The curvature of the energy in N for the Bose–Hubbard model on the complete graph of five sites

The bonds ⟨ij⟩ are 1–2, 1–3, 1–4, 1–5, 2–3, 2–4, 2–5, 3–4, 3–5, 4–5. N bosons have H = −Σ t(bᵢ†bⱼ + bⱼ†bᵢ) + Σ U nᵢ(nᵢ − 1)/2. With E(N) the lowest eigenvalue, is G = E(N + 1) + E(N − 1) − 2E(N) positive?
  (a) N = 4; t = 3; U = 8
  (b) N = 4; t = 1; U = 12

Bounds are rounded outwards (lower ones down, upper ones up). Percentages come from the rounded numbers as printed.

(a) Take N = 3. Use the symmetric wavefunction ψ of the N positions, labelled by the sites' occupations. A hop from a site with n bosons then carries a factor n. No off-diagonal element is positive, so by Perron–Frobenius some ground state is nonnegative and has every symmetry. Up to the site permutations (1 2 3 4 5) and (1 2), the amplitudes (with their weights) are ψ₁ on 30000 (5), ψ₂ on 21000 (60), ψ₃ on 11100 (60). The weight w counts the configurations that share an amplitude, times N!/Π nᵢ!. H is symmetric for the squared norm Σ wψ², and ⟨H⟩ = Σ wψ(Hψ)/Σ wψ². On the amplitudes, H acts as
  (Hψ)₁ = 24ψ₁ − 36ψ₂
  (Hψ)₂ = −3ψ₁ − 7ψ₂ − 18ψ₃
  (Hψ)₃ = −18ψ₂ − 18ψ₃
For any positive ψ, the lowest level is a weighted average of the entry-by-entry ratios Hψ/ψ, as the overlap of ψ with that nonnegative ground state shows. So the least ratio is a lower bound (Barta), while ⟨H⟩ is an upper bound. ψ = (9, 14, 18) gives Hψ = (−288, −449, −576), with ratios of about −32, −32.07, −32. The least gives E(3) ≥ −449/14 ≥ −32.0715, and ⟨H⟩ = (−12960 − 377160 − 622080)/(405 + 11760 + 19440) = −9640/301 ≤ −32.0265.

Take N = 4. The amplitudes (with their weights) are ψ₁ on 40000 (5), ψ₂ on 31000 (80), ψ₃ on 22000 (60), ψ₄ on 21100 (360), ψ₅ on 11110 (120). Now
  (Hψ)₁ = 48ψ₁ − 48ψ₂
  (Hψ)₂ = −3ψ₁ + 15ψ₂ − 9ψ₃ − 27ψ₄
  (Hψ)₃ = −12ψ₂ + 16ψ₃ − 36ψ₄
  (Hψ)₄ = −6ψ₂ − 6ψ₃ − 16ψ₄ − 12ψ₅
  (Hψ)₅ = −36ψ₄ − 12ψ₅
ψ = (5, 9, 11, 14, 18) gives Hψ = (−192, −357, −436, −560, −720), with ratios of about −38.4, −39.67, −39.64, −40, −40. The least gives E(4) ≥ −40, and ⟨H⟩ = (−4800 − 257040 − 287760 − 2822400 − 1555200)/(125 + 6480 + 7260 + 70560 + 38880) ≤ −39.9594.

Take N = 5. The amplitudes (with their weights) are ψ₁ on 50000 (5), ψ₂ on 41000 (100), ψ₃ on 32000 (200), ψ₄ on 31100 (600), ψ₅ on 22100 (900), ψ₆ on 21110 (1200), ψ₇ on 11111 (120). Now
  (Hψ)₁ = 80ψ₁ − 60ψ₂
  (Hψ)₂ = −3ψ₁ + 39ψ₂ − 12ψ₃ − 36ψ₄
  (Hψ)₃ = −6ψ₂ + 23ψ₃ − 18ψ₄ − 27ψ₅
  (Hψ)₄ = −6ψ₂ − 6ψ₃ + 12ψ₄ − 18ψ₅ − 18ψ₆
  (Hψ)₅ = −6ψ₃ − 12ψ₄ − 2ψ₅ − 24ψ₆
  (Hψ)₆ = −9ψ₄ − 18ψ₅ − 19ψ₆ − 6ψ₇
  (Hψ)₇ = −60ψ₆
ψ = (5, 10, 15, 18, 22, 28, 36) gives Hψ = (−200, −453, −633, −834, −1022, −1306, −1680), with ratios of about −40, −45.3, −42.2, −46.33, −46.45, −46.64, −46.67. The least gives E(5) ≥ −140/3 ≥ −46.6667, and ⟨H⟩ = (−5000 − 453000 − 1899000 − 9007200 − 20235600 − 43881600 − 7257600)/(125 + 10000 + 45000 + 194400 + 435600 + 940800 + 155520) ≤ −46.4448.

Hence G ≥ −46.6667 − 32.0715 − 2·(−39.9594) = 1.1806 and G ≤ −46.4448 − 32.0265 − 2·(−40) = 1.5287, a range of 24% of the uncertified numerical value 1.440. So G > 0, and at any chemical potential μ strictly between −7.8879 and −6.7073, E − μN is lower at N = 4 than at 3 or 5.

(b) Take N = 3. Up to the site permutations (1 2 3 4 5) and (1 2), the amplitudes (with their weights) are ψ₁ on 30000 (5), ψ₂ on 21000 (60), ψ₃ on 11100 (60). Now
  (Hψ)₁ = 36ψ₁ − 12ψ₂
  (Hψ)₂ = −ψ₁ + 7ψ₂ − 6ψ₃
  (Hψ)₃ = −6ψ₂ − 6ψ₃
ψ = (2, 6, 15) gives Hψ = (0, −50, −126), with ratios of about 0, −8.33, −8.4. The least gives E(3) ≥ −42/5 = −8.4, and ⟨H⟩ = (−18000 − 113400)/(20 + 2160 + 13500) = −3285/392 ≤ −8.3801.

Take N = 4. The amplitudes (with their weights) are ψ₁ on 40000 (5), ψ₂ on 31000 (80), ψ₃ on 22000 (60), ψ₄ on 21100 (360), ψ₅ on 11110 (120). Now
  (Hψ)₁ = 72ψ₁ − 16ψ₂
  (Hψ)₂ = −ψ₁ + 33ψ₂ − 3ψ₃ − 9ψ₄
  (Hψ)₃ = −4ψ₂ + 24ψ₃ − 12ψ₄
  (Hψ)₄ = −2ψ₂ − 2ψ₃ + 4ψ₄ − 4ψ₅
  (Hψ)₅ = −12ψ₄ − 4ψ₅
ψ = (1, 3, 5, 12, 33) gives Hψ = (24, −25, −36, −100, −276), with ratios of about 24, −8.33, −7.2, −8.33, −8.36. The least gives E(4) ≥ −92/11 ≥ −8.3637, and ⟨H⟩ = (120 − 6000 − 10800 − 432000 − 1092960)/(5 + 720 + 1500 + 51840 + 130680) ≤ −8.3446.

Take N = 5. The amplitudes (with their weights) are ψ₁ on 50000 (5), ψ₂ on 41000 (100), ψ₃ on 32000 (200), ψ₄ on 31100 (600), ψ₅ on 22100 (900), ψ₆ on 21110 (1200), ψ₇ on 11111 (120). Now
  (Hψ)₁ = 120ψ₁ − 20ψ₂
  (Hψ)₂ = −ψ₁ + 69ψ₂ − 4ψ₃ − 12ψ₄
  (Hψ)₃ = −2ψ₂ + 45ψ₃ − 6ψ₄ − 9ψ₅
  (Hψ)₄ = −2ψ₂ − 2ψ₃ + 32ψ₄ − 6ψ₅ − 6ψ₆
  (Hψ)₅ = −2ψ₃ − 4ψ₄ + 18ψ₅ − 8ψ₆
  (Hψ)₆ = −3ψ₄ − 6ψ₅ + 3ψ₆ − 2ψ₇
  (Hψ)₇ = −20ψ₆
ψ = (1, 1, 2, 3, 5, 12, 37) gives Hψ = (100, 24, 25, −12, −22, −77, −240), with ratios of about 100, 24, 12.5, −4, −4.4, −6.42, −6.49. The least gives E(5) ≥ −240/37 ≥ −6.4865, and ⟨H⟩ = (500 + 2400 + 10000 − 21600 − 99000 − 1108800 − 1065600)/(5 + 100 + 800 + 5400 + 22500 + 172800 + 164280) ≤ −6.2372.

Hence G ≥ −6.4865 − 8.4 − 2·(−8.3446) = 1.8027 and G ≤ −6.2372 − 8.3801 − 2·(−8.3637) = 2.1101, a range of 15% of the numerical value 2.029. So G > 0, and at any chemical potential μ strictly between 0.0554 and 1.8581, E − μN is lower at N = 4 than at 3 or 5.